TM gap above band 4 of a rectangular photonic crystal of square rods, with plane group p2gg

Light in the plane of an infinite crystal obeys −∇²E = (2πν)² εE, for the field perpendicular to the plane, where ν is 1 over the vacuum wavelength. The cell is spanned by perpendicular vectors of lengths 1 and 0.8. With centres in fractional coordinates, ε = 12 in squares of side 0.2 (parallel to the axes) centred at (0.15, 0.65), (0.35, 0.15), (0.65, 0.85) and (0.85, 0.35); and ε = 1 elsewhere. Bound max ν₄(k) and min ν₅(k) over the Brillouin zone.

Bounds, including that on |k|, are rounded outwards (lower ones down, upper ones up). So are the percentages that bound gap/midgap, which come from the printed bounds on ν.

Wave vectors are listed in the reciprocal basis, so exp(2πi G·r) is periodic for integers G = (h, j), and |G|² = h² + 1.5625j². The squares fill f = 4×0.2²/0.8 ≈ 0.2000 of the cell. So ε has mean 3.200 and Fourier coefficients 11 × f F S, where F is the product of sin x/x at x = π × side × each Cartesian component of G, and S is the mean of exp(−2πi G·r) over the centres. These are the first few, with each entry calculated from unrounded values:

G | G² | F | S | coefficient
(1, 0) | 1 | 0.935 | 0 | 0
(0, 1) | 1.5625 | 0.900 | 0 | 0
(1, 1) | 2.5625 | 0.842 | −0.345 | −0.640
(2, 0) | 4 | 0.757 | −0.309 | −0.515
(2, 1) | 5.5625 | 0.681 | 0.769 | 1.153
(0, 2) | 6.25 | 0.637 | −0.309 | −0.433
(1, 2) | 7.25 | 0.596 | −0.769 | −1.008

Write [g] for a function's matrix in the kept plane waves. Ritz's method, with [ε], gives upper bounds. By Cauchy–Schwarz, multiplication by a positive g is at least the operator that is [1/g]⁻¹ on those waves and 0 on the rest. Apply that to g = c − ε, with a constant c > 12. The omitted waves then decouple and see ε = c. So replacing [ε] by c − [1/g]⁻¹ gives lower bounds, so long as each omitted wave has |k + G|² ≥ cν².

Symmetry and time reversal leave 1/4 of the zone, a quadrilateral with corners Γ = (0, 0), X = (1/2, 0), Y = (0, 1/2) and S = (1/2, 1/2). There |k| ≤ 0.801, so c = (least omitted |G| − 0.801)²/0.91², rounded down, serves up to ν = 0.91. Where a coarse search puts the edges:

waves | next G² | c | ν₄ at (3/8, 0) | ν₅ at (0, 3/8) | time
15 | 6.25 | 3.48 | ≤ 0.563, no lower bound | ≤ 0.868, no lower bound | 4 ms
47 | 18.0625 | 14.3 | [0.493, 0.539] | [0.666, 0.818] | 12 ms
133 | 55.0625 | 52.9 | [0.5323, 0.5376] | [0.784, 0.796] | 47 ms
353 | 140.5625 | 147 | [0.53609, 0.53708] | [0.7916, 0.7938] | 0.4 s

With 353 waves, the symmetry points and corners have:

k | vacuum ν² | ν₄ | ν₅
Γ | 0, 1 (×2), 25/16 (×2) | [0.534, 0.536] | [0.831, 0.834]
X | 1/4 (×2), 29/16 (×4) | [0.534, 0.536] | [0.847, 0.850]
Y | 0.39 (×2), 1.39 (×4) | [0.501, 0.503] | [0.798, 0.801]
S | 0.64 (×4), 2.64 (×4) | [0.439, 0.441] | [0.846, 0.849]

The quadratic form is convex in k. So on a triangle, the top Ritz value in the centre's four lowest states is greatest at a corner, and bounds ν₄ from above. Five triangles give ν₄ ≤ 0.5769, as the worst cell keeps the better bound that the same test gave on a larger cell, from which it was cut:

corners | its ν there | bound kept from a larger cell
Γ, (0, 1/4), (1/4, 1/4) | 0.5590, 0.5241, 0.5405 | –
Γ, X, (1/4, 1/4) | 0.5492, 0.5595, 0.5377 | –
(0, 1/4), Y, (1/4, 1/4) | 0.5255, 0.5236, 0.5289 | –
(1/4, 1/4), Y, S | 0.5330, 0.5440, 0.4645 | –
(1/4, 1/4), X, S | 0.5290, 0.5855, 0.4712 | 0.5769 on Γ, X, S

For ν₅, take the lower-bound form, replace it by its tangent in k at the centre, and add a large penalty, of rank four, on its own four lowest states there. The least eigenvalue is then at most ν₅², and concave in k, so it's least at a corner. Five triangles give ν₅ ≥ 0.7595:

corners | its ν there
Γ, (0, 1/4), (1/4, 1/4) | 0.8131, 0.7933, 0.7979
Γ, X, (1/4, 1/4) | 0.8003, 0.8237, 0.8020
(0, 1/4), Y, (1/4, 1/4) | 0.7921, 0.7750, 0.8025
(1/4, 1/4), Y, S | 0.8019, 0.7595, 0.8206
(1/4, 1/4), X, S | 0.8072, 0.8040, 0.8092

Now bisect the worst cell repeatedly, each half keeping its parent's bound if that is better.

triangles | max ν₄ ≤ | min ν₅ ≥ | gap/midgap ≥ | time
2 + 2 | 0.6062 | 0.7578 | 22.2% | 0.2 s
5 + 5 | 0.5769 | 0.7595 | 27.3% | 0.5 s
20 + 20 | 0.5424 | 0.7907 | 37.2% | 2.4 s
80 + 80 | 0.5372 | 0.7915 | 38.2% | 12 s

So 0.5372 < ν < 0.7915 has no TM mode. Conversely ν₄ ≥ 0.53609 at (3/8, 0) and ν₅ ≤ 0.7938 at (0, 3/8), which encloses both edges and limits the ratio to 38.8%. Before rounding, the cutoff's uncertainty in those two levels makes up 96% of the enclosures' combined width. Those two Ritz states hold 95% and 67% of their electric energy where ε = 12.

TE modes fill this gap: band 2 runs from below 0.418 at X to above 0.745 at Γ and band 3 runs from below 0.687 at S to above 0.909 at X.

With 147 waves and other sizes:

side | max ν₄ | min ν₅
0.17 | [0.573, 0.586] | [0.879, 0.897]
0.19 | [0.542, 0.553] | [0.811, 0.829]
0.21 | [0.517, 0.525] | [0.747, 0.764]
0.23 | [0.496, 0.503] | [0.689, 0.705]

Raising ε anywhere lowers every frequency, so 0.586 < ν < 0.689 stays free of TM modes even if each side errs independently by up to 0.03.